Completing the square for H₈⁷⁺ as a square with spokes

Nuclei 1–4 (charge 1) are at height z = 0, 0.42 from the z axis, at azimuths 0°, 90°, 180° and 270°; nuclei 5–8 (charge 1) are at height z = 0, 0.9 from the z axis, at azimuths 0°, 90°, 180° and 270°. They are held fixed. An electron in ℝ³, at distances r₁, …, r₈ from them, has H = −½Δ − 1/r₁ − … − 1/r₈ in atomic units. We bound its ground energy E from below by an inequality that holds point by point.

Bounds are rounded outwards (lower ones down, upper ones up). Gaps, and the percentages of them closed, come from the printed numbers.

For any real vector field F, ‖∇ψ + Fψ‖² ≥ 0 shows that E is at least the infimum of W = V + ½div F − ½|F|², V being H's potential. With unit vectors uᵢ pointing away from the nuclei, div uᵢ = 2/rᵢ. So F = u₁ + u₂ + u₃ + u₄ + u₅ + u₆ + u₇ + u₈ cancels V exactly, but reaches |F| = 8 far away and proves only E ≥ −32.

The point group D₄h makes the sites within {1–4} and {5–8} equivalent. The distances are
site | to 1 | to 2 | to 3 | to 4 | to 5 | to 6 | to 7 | to 8
1 | 0 | 0.594 | 0.84 | 0.594 | 0.48 | 0.993 | 1.32 | 0.993
5 | 0.48 | 0.993 | 1.32 | 0.993 | 0 | 1.27 | 1.8 | 1.27

Keep those cusps but let F = Σ fᵢuᵢ weaken with tᵢ = rᵢ/(rᵢ + 0.8). Then V + ½div F = Σ [(fᵢ − Zᵢ)/rᵢ + ½uᵢ·∇fᵢ], Zᵢ being the charges. Tuning the coefficients, and then searching among round ones nearby, gives
f₁ = 1 − 2.5t₁ + 2.5t₁(t₂+t₄) + 0.5t₁t₃ + t₁(t₆+t₈),
f₅ = 1 − 1.5t₅ − 4t₅² − t₅t₁ − 1.5t₅t₃ + t₅(t₆+t₈),
and the others by symmetry. Far away every t is 1, so Σ fᵢ = 4×6 + 4×(−5) = 4 and W = −8. At some nearer points, in floating point, with W from the two rounded columns before it:
point | all tᵢ | all fᵢ | V + ½div F | ½F² | W
centroid | 0.34 0.34 0.34 0.34 0.53 0.53 0.53 0.53 | 1.16 1.16 1.16 1.16 −0.81 −0.81 −0.81 −0.81 | −9.043 | 0.000 | −9.043
midway 1–5 | 0.23 0.49 0.57 0.49 0.23 0.58 0.66 0.58 | 1.33 1.32 1.72 1.32 0.46 −1.43 −1.58 −1.43 | −6.732 | 1.203 | −7.935
midway 1–2 | 0.27 0.27 0.45 0.45 0.47 0.47 0.59 0.59 | 1.16 1.16 1.23 1.23 −0.56 −0.56 −1.13 −1.13 | −8.614 | 0.365 | −8.979
midway 1–6 | 0.38 0.21 0.49 0.53 0.51 0.38 0.60 0.63 | 1.23 1.22 1.27 1.47 −0.84 −0.12 −1.37 −1.37 | −7.430 | 1.544 | −8.974
midway 5–6 | 0.36 0.36 0.55 0.55 0.44 0.44 0.64 0.64 | 1.41 1.41 1.57 1.57 −0.50 −0.50 −1.60 −1.60 | −6.622 | 2.529 | −9.151
At a nucleus W stays finite, but can depend on the direction of approach: −8.90 ± 0.01 at 1 and −7.78 ± 0.79 at 5. The lowest value that a search finds is −9.253, at the distances 0.31, 0.59, 0.77, 0.58, 0.67, 0.99, 1.2, 0.99 from the nuclei. Points prove nothing between them, so interval arithmetic covers space, up to symmetry, with about 90000 boxes, and proves W ≥ −9.26 in all of them and beyond. Hence E ≥ −9.26.

W is concave in the coefficients, so tuning them is a convex problem. The proved floors below come from unrounded coefficients, tuned with a penalty on their size and a margin far away to spare boxes; the last column is the optimum without those, on sample points and uncertified. If ten million boxes give no proof, the penalty is raised, and the table counts only the last try. Gaps are measured from the top of −8.9683 ≤ E ≤ −8.9671, which 19 Sturmian shells give in 2.4 s.
terms in fᵢ | coefficients | E ≥ | gap/(−E) | boxes | time | optimum
tᵢ | 2 | −10.8 | 20% | 5000 | 0.9 s | −10.7
up to tᵢ² | 4 | −10.1 | 13% | 5000 | 0.5 s | −10.1
up to tᵢ⁴ | 8 | −9.56 | 6.6% | 20000 | 0.7 s | −9.52
up to tᵢ², tᵢtⱼ | 14 | −9.08 | 1.3% | 1000000 | 17 s | −9.06
up to tᵢ³, tᵢtⱼ | 16 | −9.014 | 0.52% | 5000000 | 69 s | −8.999
up to tᵢ⁴, tᵢtⱼ, tᵢ²tⱼ, tᵢtⱼ² | 38 | −8.999 | 0.36% | 6000000 | 71 s | −8.971

From the optimum −10.1, two more powers of tᵢ close 51% of the gap, and the products tᵢtⱼ instead close 92%. Leaving out one product and its symmetric partners widens the fourth row's optimal gap by under a fifth for t₁t₂ (0.594 apart), t₁t₃ (0.84 apart), t₁t₅ (0.48 apart), t₁t₆ (0.993 apart), t₁t₇ (1.32 apart), t₅t₆ (1.27 apart) or t₅t₇ (1.8 apart).